Comparing two shapes by bounds, starting from 7 electrons in 5 orbitals of the radical NC1=[C]O1 with its H5–N–C2–O dihedral at 60°

The radical C₂H₂NO (SMILES NC1=[C]O1, with its heavy atoms numbered from the left), turned about its N–C2 bond so that the dihedral H5–N–C2–O is 60° (from 0°). Bond lengths in Å: N–C2 1.32; C2–C3 1.35; C3–O 1.51; C2–O 1.34. We keep 7 electrons in 5 delocalized ROHF/6-31G* orbitals of the doublet, named by their main parts, and freeze the other 22. Filled in the mean field: 1 = σ(N–C2), 2 = p(N) + sp(C3), 3 = p(N) − sp(C3). Half filled: 4 = p(C2) + p(C3) − p(O). Empty: 5 = σ*(N–C2).
H = Σ h_pq E_pq + ½ Σ (pq|rs) (E_pq E_rs − δ_qr E_ps), where E_pq = a†_p↑ a_q↑ + a†_p↓ a_q↓. It is defined by these rounded integrals, in millihartree, with h_pq = h_qp and (pq|rs) = (qp|rs) = (rs|pq). Any others are small, and are set to zero.
h11 = −3705, h22 = −2522, h33 = −2543, h44 = −2180, h55 = −2394, h12 = −10, h13 = 21, h14 = −1, h15 = −130, h23 = −268, h24 = 19, h25 = −7, h34 = 7, h35 = 9, h45 = 2
(11|11) = 813, (11|22) = 379, (11|33) = 407, (11|44) = 333, (11|55) = 734, (22|22) = 408, (22|33) = 403, (22|44) = 310, (22|55) = 376, (33|33) = 408, (33|44) = 298, (33|55) = 403, (44|44) = 444, (44|55) = 348, (55|55) = 722
(12|12) = 29, (13|13) = 31, (14|14) = 10, (15|15) = 166, (23|23) = 225, (24|24) = 18, (25|25) = 14, (34|34) = 16, (35|35) = 17, (45|45) = 11
(11|12) = 10, (11|13) = −10, (11|15) = 38, (11|23) = 176, (11|24) = −11, (11|25) = 3, (11|34) = −4, (11|35) = −6, (22|15) = 34, (22|23) = −27, (22|24) = −6, (22|34) = −11, (33|13) = −3, (33|15) = 50, (33|23) = 14, (33|24) = −9, (33|34) = −15, (44|15) = −52, (44|23) = −45, (44|24) = 14, (44|34) = 20, (44|35) = 3, (55|12) = 7, (55|13) = −9, (55|15) = 27, (55|23) = 161, (55|24) = −10, (55|34) = −3, (55|35) = −5
(12|13) = 29, (12|15) = 3, (12|23) = 9, (12|25) = 11, (12|35) = 13, (12|45) = −7, (13|23) = −5, (13|25) = 13, (13|35) = 15, (13|45) = −8, (14|25) = −4, (14|35) = −5, (14|45) = −8, (15|23) = 71, (15|24) = −17, (15|34) = −20, (15|35) = −6, (23|24) = −21, (23|25) = 3, (23|34) = −13, (23|35) = −8, (24|34) = −7, (25|35) = 14

H′ is for the same electrons at another shape. The radical C₂H₂NO (SMILES NC1=[C]O1, with its heavy atoms numbered from the left), turned about its N–C2 bond so that the dihedral H5–N–C2–O is 180° (from 0°). Bond lengths in Å: N–C2 1.32; C2–C3 1.36; C3–O 1.52; C2–O 1.34. We keep 7 electrons in 5 localized ROHF/6-31G* orbitals of the doublet, and freeze the other 22. Filled in the mean field: 1 = σ(N–C2), 2 = π(N–C2), 3 = sp(C3). Half filled: 4 = p(C2) + p(C3) − p(O). Empty: 5 = σ*(N–C2).
H′ has the same form, plus the constant 99 for the change in the energy of the nuclei and frozen electrons:
h11 = −3715, h22 = −2824, h33 = −2305, h44 = −2190, h55 = −2392, h15 = −114, h24 = 19, h35 = −9
(11|11) = 817, (11|22) = 576, (11|33) = 216, (11|44) = 302, (11|55) = 734, (22|22) = 591, (22|33) = 183, (22|44) = 254, (22|55) = 552, (33|33) = 640, (33|44) = 417, (33|55) = 229, (44|44) = 438, (44|55) = 320, (55|55) = 720
(12|12) = 65, (14|14) = 4, (15|15) = 165, (24|24) = 20, (25|25) = 29, (34|34) = 47, (45|45) = 6
(11|13) = 5, (11|15) = 40, (11|24) = −18, (11|35) = 6, (22|13) = 4, (22|15) = 97, (22|24) = −51, (22|35) = 6, (33|13) = −4, (33|15) = −30, (33|24) = 20, (33|35) = −8, (44|15) = −42, (44|24) = 30, (44|35) = −3, (55|13) = 4, (55|15) = 24, (55|24) = −14, (55|35) = 4
(12|25) = 21, (12|45) = −15, (13|15) = 3, (14|25) = −8, (14|45) = −3, (15|24) = −40, (15|35) = 3

Which shape has the lower doublet level? Prove the answer, and then bound the difference from both sides. The answer is for these Hamiltonians, not the real molecule. The exact low levels and their states were computed first, by diagonalization. No proof relies on them, but they were used to pose the problem, and help to choose where to start, which bounds to try or keep and when to stop. A ket such as |22uud⟩ is the normalized, spin-adapted configuration with those occupations n1, n2, …, where u and d are single electrons that raise and lower the running spin by ½ (Condon–Shortley phases, creators in orbital order). Numbers are shown rounded, so 0.00 need not be exactly zero, and bounds are rounded outwards. Any number whose inputs aren't all shown comes from unrounded values, and a list of the lowest or largest may stop within a tie.

Setting up
E₁ ≤ E₂ ≤ … are the levels of H on the 40 doublet configurations of 7 electrons.
Measure energies from ⟨222u0|H|222u0⟩ = −12067. The mean field of |222u0⟩, F_pq = h_pq + Σ_r n_r [(pq|rr) − ½(pr|rq)], has F11 = −1052, F22 = −503, F33 = −481, F44 = −120 and F55 = 777.5, with the rest at most 7 in size.
The lowest diagonal energies:
  |222u0⟩ at 0
  ⟨22u20|H|22u20⟩ = F44 − F33 + ½(44|44) − (33|44) + ½(34|34) = −120 + 481 + ½·444 − 298 + ½·16 = 293
  ⟨2u220|H|2u220⟩ = F44 − F22 + ½(44|44) − (22|44) + ½(24|24) = −120 + 503 + ½·444 − 310 + ½·18 = 304
E′₁ ≤ E′₂ ≤ … are the levels of H′ on the 40 doublet configurations of 7 electrons. In the working for a level of H′, every H and integral refers to H′. The mean field of |222u0⟩ in H′ has F11 = −1079, F22 = −536, F33 = −473.5, F44 = −96, F55 = 761, F13 = 9 and F24 = −13, with the rest at most 1.5 in size.
The lowest diagonal energies:
  |222u0⟩ at −19
  ⟨22u20|H′|22u20⟩ = −19 + F44 − F33 + ½(44|44) − (33|44) + ½(34|34) = −19 − 96 + 473.5 + ½·438 − 417 + ½·47 = 184
  ⟨2u220|H′|2u220⟩ = −19 + F44 − F22 + ½(44|44) − (22|44) + ½(24|24) = −19 − 96 + 536 + ½·438 − 254 + ½·20 = 396
  |2220u⟩ at 740

Second-order estimates
A configuration with coupling r that lies Δ higher should lower a state by the gain √(Δ²/4 + r²) − Δ/2 ≈ r²/Δ. Summed gains steer the work but prove nothing:
  E₁ from |222u0⟩: 0 − 11 for |022u2⟩ (r = 166, Δ = 2590) − 0.20 for |u2u2d⟩ (r = −18, Δ = 1650.5) − 0.20 for |u2d2u⟩ (r = −17.7, Δ = 1529.5) − 0.90 for the rest = −12
  E′₁ from |222u0⟩: −19 − 10 for |022u2⟩ (r = 165, Δ = 2611) − 0.86 for |uu22d⟩ (r = −39.2, Δ = 1788) − 0.67 for |ud22u⟩ (r = −34, Δ = 1724) − 0.51 for the rest = −31

So try to prove E′₁ − E₁ < 0, which takes an upper bound on E′₁ and a lower bound on E₁.

A trial state for E′₁
Let ψ be the normalized lowest state in a trial space of selected configurations, with the mean μ (an upper bound), the residual r = (H − μ)ψ and the variance σ² = |r|². Select |222u0⟩. Then μ = −19.0 and σ² = 30800. Each addition cancels its share of σ², but brings new residuals.
Candidates to add:
  |uu22d⟩: r = −39.2, Δ = 1788, gain 0.86, share 5%
  |ud22u⟩: r = −34, Δ = 1724, gain 0.67, share 4%
  |022u2⟩ (σ² → σ*²): r = 165, Δ = 2611, gain 10, share 88%
Add |022u2⟩, the best one of these for μ. Then μ = −29.39 and σ² = 3080. Instead, |uu22d⟩ gives μ = −19.9, σ² = 28800; |ud22u⟩ gives μ = −19.7, σ² = 29400.

A lower bound on E₁
Gershgorin's theorem, with positive weights w, comes from a square (w_g c_f ± w_f c_g)² in the amplitudes of each two coupled configurations. Outside a chosen model space, it puts H above the diagonal matrix G_f = H_ff − R_f/w_f, with R_f = Σ |H_fg| w_g over the others outside. If the model space has m configurations, then by min-max level m + 1 is at least the lowest row G_f.
Take an empty model space. Equal weights give:
  |222u0⟩: 0 − (166 to |022u2⟩ + 20 to |2udu2⟩ + 18 to |u2u2d⟩ + 120 to 15 others) = −324
  |22u20⟩: 293 − (166 to |02u22⟩ + 99.2 to |u2u2d⟩ + 78.5 to |u2d2u⟩ + 275 to 16 others) = −326
The other 38 rows are at least −295. So E₁ ≥ −326. No weights can lift every row above a configuration's second-order energy, the lowest root of t = H_ff − Σ H_fg²/(H_gg − t), since each neighbour g needs w_g ≥ |H_fg| w_f/(H_gg − t). The lowest root, for |222u0⟩, is t = 0 − 166²/(2590 − t) − 18²/(1650.5 − t) − 18²/(1529.5 − t) − … = −12. To reach a target t, start at w = 1 and keep raising each weight to the first whole number above R_f/(H_ff − t).
Try the target t = −29. Three rows fall short, needing 324/29 = 11 for |222u0⟩, 619/322 = 1.9 for |22u20⟩ and 599/333 = 1.8 for |2u220⟩. The weights settle at 12 for |222u0⟩; 3 for |22u20⟩ and |2u220⟩; 1 elsewhere. For example:
  |222u0⟩: 0 − (166 to |022u2⟩ + 20 to |2udu2⟩ + 144 to 16 others)/12 = −27.5
  |22u20⟩: 293 − (166 to |02u22⟩ + 41·3 to |2u220⟩ + 445 to 17 others)/3 = 48
So E₁ ≥ −29.

Hence E′₁ − E₁ ≤ −29.3 + 29 = −0.3, which is below 0. The second shape is lower.

A lower bound on E′₂
Bounds on E′₂, E′₃, E′₄ and E′₅ were sought with four model spaces from a greedy search, and the one below was picked for a wide gap, favouring fewer states to follow.
Take |222u0⟩ as the model space. Equal weights give:
  |22u20⟩: 184 − (165 to |02u22⟩ + 29 to |20u22⟩ + 15 to |u2u2d⟩ + 35 to 6 others) = −60
  |2u220⟩: 396 − (165 to |0u222⟩ + 144.5 to |uu22d⟩ + 113.1 to |ud22u⟩ + 96.8 to 7 others) = −123.4
The other 37 rows are at least 426. So E′₂ ≥ −124. The lowest root, for |22u20⟩, is t = 184 − 165²/(2803 − t) − 29²/(1993 − t) − 15²/(1541.5 − t) − … = 173. The true limit for weights is 173 (computed), the lowest level outside the model space if every coupling is made negative.
Take the target t = 160, which bisection finds to be the highest multiple of 20 that weights of up to 40 reach. Two rows fall short, needing 244/24 = 10 for |22u20⟩ and 519/236 = 2.2 for |2u220⟩. The weights settle at 11 for |22u20⟩; 3 for |2u220⟩; 1 elsewhere. For example:
  |22u20⟩: 184 − (165 to |02u22⟩ + 29 to |20u22⟩ + 50 to 7 others)/11 = 162
  |2u220⟩: 396 − (165 to |0u222⟩ + 145 to |uu22d⟩ + 210 to 8 others)/3 = 223
So E′₂ ≥ 160. If the first level is E and the second is at least β > μ, then ⟨(H − E)(H − β)⟩ ≥ 0 gives Temple's bound E ≥ μ − σ²/(β − μ), whose last term is the loss. With β = 160, E′₁ ≥ −29.39 − 3080/189 = −45.7.

A trial state for E₁
Select |222u0⟩. Then μ = 0.0 and σ² = 29800. From here, aim for a window of at most 5 on E′₁ − E₁.
Candidates to add:
  |022u2⟩ (σ² → σ*²): r = 166, Δ = 2590, gain 11, share 92%
Add it. Then μ = −10.596 and σ² = 1950.

A lower bound on E₂
Bounds on E₂, E₃, E₄ and E₅ were sought with four model spaces from a greedy search, and the one below was picked for a wide gap, favouring fewer states to follow.
Take |222u0⟩ as the model space. Equal weights give:
  |22u20⟩: 293 − (166 to |02u22⟩ + 99.2 to |u2u2d⟩ + 78.5 to |u2d2u⟩ + 272 to 15 others) = −323
  |2u220⟩: 304 − (166 to |0u222⟩ + 85 to |uu22d⟩ + 71 to |u2u2d⟩ + 277 to 18 others) = −295
The other 37 rows are at least 384. So E₂ ≥ −323. The lowest root, for |22u20⟩, is t = 293 − 41²/(304 − t) − 166²/(2906 − t) − 99²/(1650.5 − t) − … = 238. The true limit for weights is 201 (computed).
Take the target t = 180, which bisection finds to be the highest multiple of 20 that weights of up to 99 reach. Two rows fall short, needing 616/113 = 5.5 for |22u20⟩ and 599/124 = 4.8 for |2u220⟩. The weights settle at 19 for |22u20⟩; 17 for |2u220⟩; 3 for |u2d2u⟩, |ud22u⟩, |u2u2d⟩ and |uu22d⟩; 2 for |02u22⟩ and |0u222⟩; 1 elsewhere. For example:
  |22u20⟩: 293 − (41·17 to |2u220⟩ + 166·2 to |02u22⟩ + 1025 to 16 others)/19 = 185
  |2u220⟩: 304 − (41·19 to |22u20⟩ + 166·2 to |0u222⟩ + 950 to 19 others)/17 = 183
So E₂ ≥ 180. With β = 180, E₁ ≥ −10.596 − 1950/191 = −20.9.

Now E′₁ − E₁ lies in [−35.2, −8.4], whose width has 16.4 from E′₁ and 10.4 from E₁.

Improving the trial state for E′₁
Candidates to add:
  |202u2⟩ (π² → σ*²): r = 0.998·29 − 0.063·65 = 25, Δ = 1765, gain 0.35, share 20%
  |uu22d⟩: r = −0.998·39 + 0.063·49 = −36, Δ = 1798, gain 0.72, share 42%
  |ud22u⟩: r = −0.998·33.9 + 0.063·7.1 = −33.4, Δ = 1734, gain 0.64, share 36%
This step's goal is to bring the window on E′₁ below 2.3. Steps of fewer configurations were tried first, but the best of each size falls short of that. Add them all. Then μ = −31.03 and σ² = 83.4. So E′₁ ≥ −31.03 − 83.4/191 = −31.47.

Now E′₁ − E₁ lies in [−20.97, −10.13], whose width has 0.44 from E′₁ and 10.4 from E₁.

Improving the trial state for E₁
Candidates to add:
  |220u2⟩: r = 0.998·17 − 0.064·31 = 15, Δ = 2080, gain 0.11, share 12%
  |2udu2⟩: r = −0.998·20 + 0.064·41 = −17, Δ = 2373, gain 0.12, share 15%
  |202u2⟩: r = 0.998·14 − 0.064·29 = 12.1, Δ = 2226, gain 0.066, share 8%
  |u2u2d⟩: r = −0.998·18.4 + 0.064·24 = −16.8, Δ = 1661, gain 0.17, share 14.5%
  |u2d2u⟩: r = −0.998·17.7 + 0.064·2.8 = −17.5, Δ = 1540, gain 0.20, share 16%
  |uu22d⟩: r = −0.998·16 + 0.064·21 = −14.6, Δ = 1669, gain 0.13, share 11%
  |ud22u⟩: r = −0.998·14.85 + 0.064·2.1 = −14.7, Δ = 1547, gain 0.14, share 11%
This step's goal is to bring the window on E₁ below 4.2. Steps of fewer configurations were tried first, but the best of each size falls short of that. Add all but |202u2⟩ and |ud22u⟩, the best five of these for the window. Then μ = −11.35 and σ² = 644. So E₁ ≥ −11.348 − 644/191.3 = −14.72. Choosing by gain gives μ = −11.29, σ² = 855, E₁ ≥ −15.76. Choosing by share gives μ = −11.35, σ² = 649, E₁ ≥ −14.75.

Result
The states that were shown but not kept give E₁ ≤ −11.35.
E′₁ lies in [−31.47, −31.03] and E₁ lies in [−14.72, −11.35]. So the change in energy, E′₁ − E₁, is between −31.47 + 11.35 = −20.12 and −31.03 + 14.72 = −16.31, or in [−53, −42] kJ/mol. Diagonalization gives E′₁ − E₁ = −19.31 (computed).